Delsarte–Yudin and Cohn–Woo three-point bounds for 15 particles on the sphere S⁹ with the Coulomb repulsion 1/r

N = 15 classical particles lie on the unit sphere in ℝ¹⁰, and r is the chord between two. The energy E sums 1/r over all 105 pairs, and E₀ is its minimum.

Bounds are rounded outwards (lower ones down, upper ones up). The percentages that pairs and triples leave or close come from the printed bounds.

With t = x·y = 1 − r²/2, a pair has f(t) = 1/(2 − 2t)^(1/2). The zonal polynomials of S⁹ are P₁ = t, P₂ = (10t² − 1)/9, P₃ = (4t³ − t)/3, P₄ = (56t⁴ − 24t² + 1)/33, … By the addition theorem, each structure factor S_k = 1 + (2/15) Σ_pairs P_k(t) is a sum of squares. For h = Σ c_k P_k,
E = 112.5 c₀ − 7.5 h(1) + Σ_pairs (f − h) + 7.5 Σ_(k≥1) c_k S_k,
so E₀ ≥ 112.5 c₀ − 7.5 h(1) if h ≤ f and c₁, c₂, … ≥ 0.

Where should h touch f? The uniform moments are ⟨t^j⟩ = 0, 1/10, 0, … If S₁ to S_m vanished, a particle's 14 partners would have Σ t^j = 15⟨t^j⟩ − 1 = −1, 1/2, −1, … up to j = m. Rule m, the Gauss or Radau quadrature for these sums, puts w partners at each root t of a polynomial. As f's derivatives are nonnegative, its Hermite interpolant there is an h ≤ f. Each has c_k ≥ 0, and proves E₀ ≥ 7.5 Σ w f. The last column is the rule's own 1 + Σ w P_(m+1)(t), which no real configuration can make negative. All entries are calculated from the unrounded t and w.
m | polynomial | t (w) | f(t) | lower bound | S_(m+1)
1 | 14t + 1 | −1/14 (14) | 0.6831 | 71.728 | −0.48
2 | (t + 1)(26t + 1) | −1 (0.48), −1/26 (13.52) | 0.5000, 0.6939 | 72.160 | 0.69
At m = 3, 8t² + 18t + 1 has a root outside (−1, 1). Rule 2 has S₄ = 1.9, S₅ = 0.44, S₆ = 1.3, S₇ = 0.56, S₈ = 1.5, and nothing negative up to k = 14, so by duality those degrees add nothing.

For an explicit h of degree 2, round the nodes to −1, 0, 0 (doubled where h is tangent). Calculated unrounded and shown to 5 decimals, f's divided differences are
order 0: 0.5, 0.70711, 0.70711
order 1: 0.20711, 0.35355
order 2: 0.14645
h = 0.5 + 0.20711(t + 1) + 0.14645(t + 1)t
= 0.70711 + 0.35355t + 0.14645t²
= 0.72175 + 0.35355 P₁ + 0.1318 P₂.
Here f − h = (t + 1)t² f⁽³⁾(ξ)/6 ≥ 0, h(1) = 1.2071 and E₀ ≥ 72.14.

Could real particles follow rule 2? Call its shells A, B. The polynomials ℓ_a = Σ ℓ_ak P_k that are 1 on shell a and 0 on the others are −0.04 − 1.04 P₁, 1.04 + 1.04 P₁. Sums of their products would be uniform averages, so a pair in shell c, at t, would carry 15 Σ ℓ_ak ℓ_bk P_k(t)/n_k − ℓ_a(1)δ_bc − ℓ_b(1)δ_ac triangles with the other sides a and b, where n_k = 1, 10 counts harmonics. The table uses the unrounded t and ℓ.
ab on c | Gram determinant | count
AA on A | −4 | 0.562
AB on A | −1.078 | −1.082
BB on A | −0.006 | 14.602
AA on B | −1.078 | −0.038
AB on B | −0.006 | 0.518
BB on B | 0.995 | 12.002
The count is negative for AB on A and AA on B. The count is positive, although a negative determinant forbids the triangle, for AA on A, BB on A and AB on B.

For three distinct particles x, y, z let u = x·y, v = x·z, p = y·z − uv and q = (1 − u²)(1 − v²). The zonal polynomials of the azimuths about x become Q₀ = 1, Q₁ = p, Q₂ = (9p² − q)/8, Q₃ = (11p³ − 3pq)/8, Q₄ = (143p⁴ − 66p²q + 3q²)/80, Q₅ = (39p⁵ − 26p³q + 3pq²)/16, … Averaged over triples, M_k[i, j] = 13⟨u^i v^j Q_k⟩ + ⟨u^(i+j) (1 − u²)^k⟩ is positive semidefinite, by the same addition theorem, and the Gram determinant requires q ≥ p². A semidefinite program adds this up to total degree D, and interval arithmetic verifies its bound.
D | moments | nearest shells t (w) with w > 0.06, uncertified | lower bound | seconds
4 | 10 | −1 (0.5), −0.09 (4.5), −0.01 (9) | 72.190 | 0.06
6 | 22 | −0.9 (0.6), −0.07 (6.3), −1×10⁻⁵ (7.1) | 72.2206 | 0.2
8 | 40 | −1 (0.2), −0.95 (0.2), −0.29 (1.7), −0.01 (11.8) | 72.2564 | 0.3
10 | 66 | −1 (0.4), −0.23 (2.6), 2×10⁻⁵ (11) | 72.2571 | 0.8
12 | 101 | −1 (0.4), −0.23 (2.6), 0 (11) | no gain | 3.1
14 | 146 | −1 (0.4), −0.23 (2.6), 0 (11) | no gain | 2.3

The best of 1000 numerical descents has, numerically, the same distances around every particle. Its pairs lie at t = −1/2 (×15), 0 (×90), where f = 0.5774, 0.7071. Its verified energy gives 72.2571 ≤ E₀ ≤ 72.2999. Random positions average 77.802, so the correlation energy (the amount that the upper bound saves) is 5.502. Pairs alone leave 2.5% of the correlation energy. Triples close 21.4% of that at D = 4, 43.3% at D = 6, 68.9% at D = 8, 69.4% at D = 10, 69.4% at D = 12 and 69.4% at D = 14, leaving 0.78%.

At D = 6 the gain over pairs (uncertified) falls to 13% without M₁ and 22% without M₂. It stays above 95% without any one of q ≥ p², M₀ and M₃. At D = 12, S₁ to S₄ are 0, 0.033, 0.77, 1.7 in the relaxed optimum (where 0 means under 10⁻⁴) and 0, 0, 1.0, 1.3 in the trial. On the trial, the certificate's slack comes from pairs off the contacts (34%), M₂ (34%), penalized triangles (29%) and smaller terms (3%). No pair's slack can exceed the gap, so interval bounds on it show that a ground state has every r ≥ 0.37.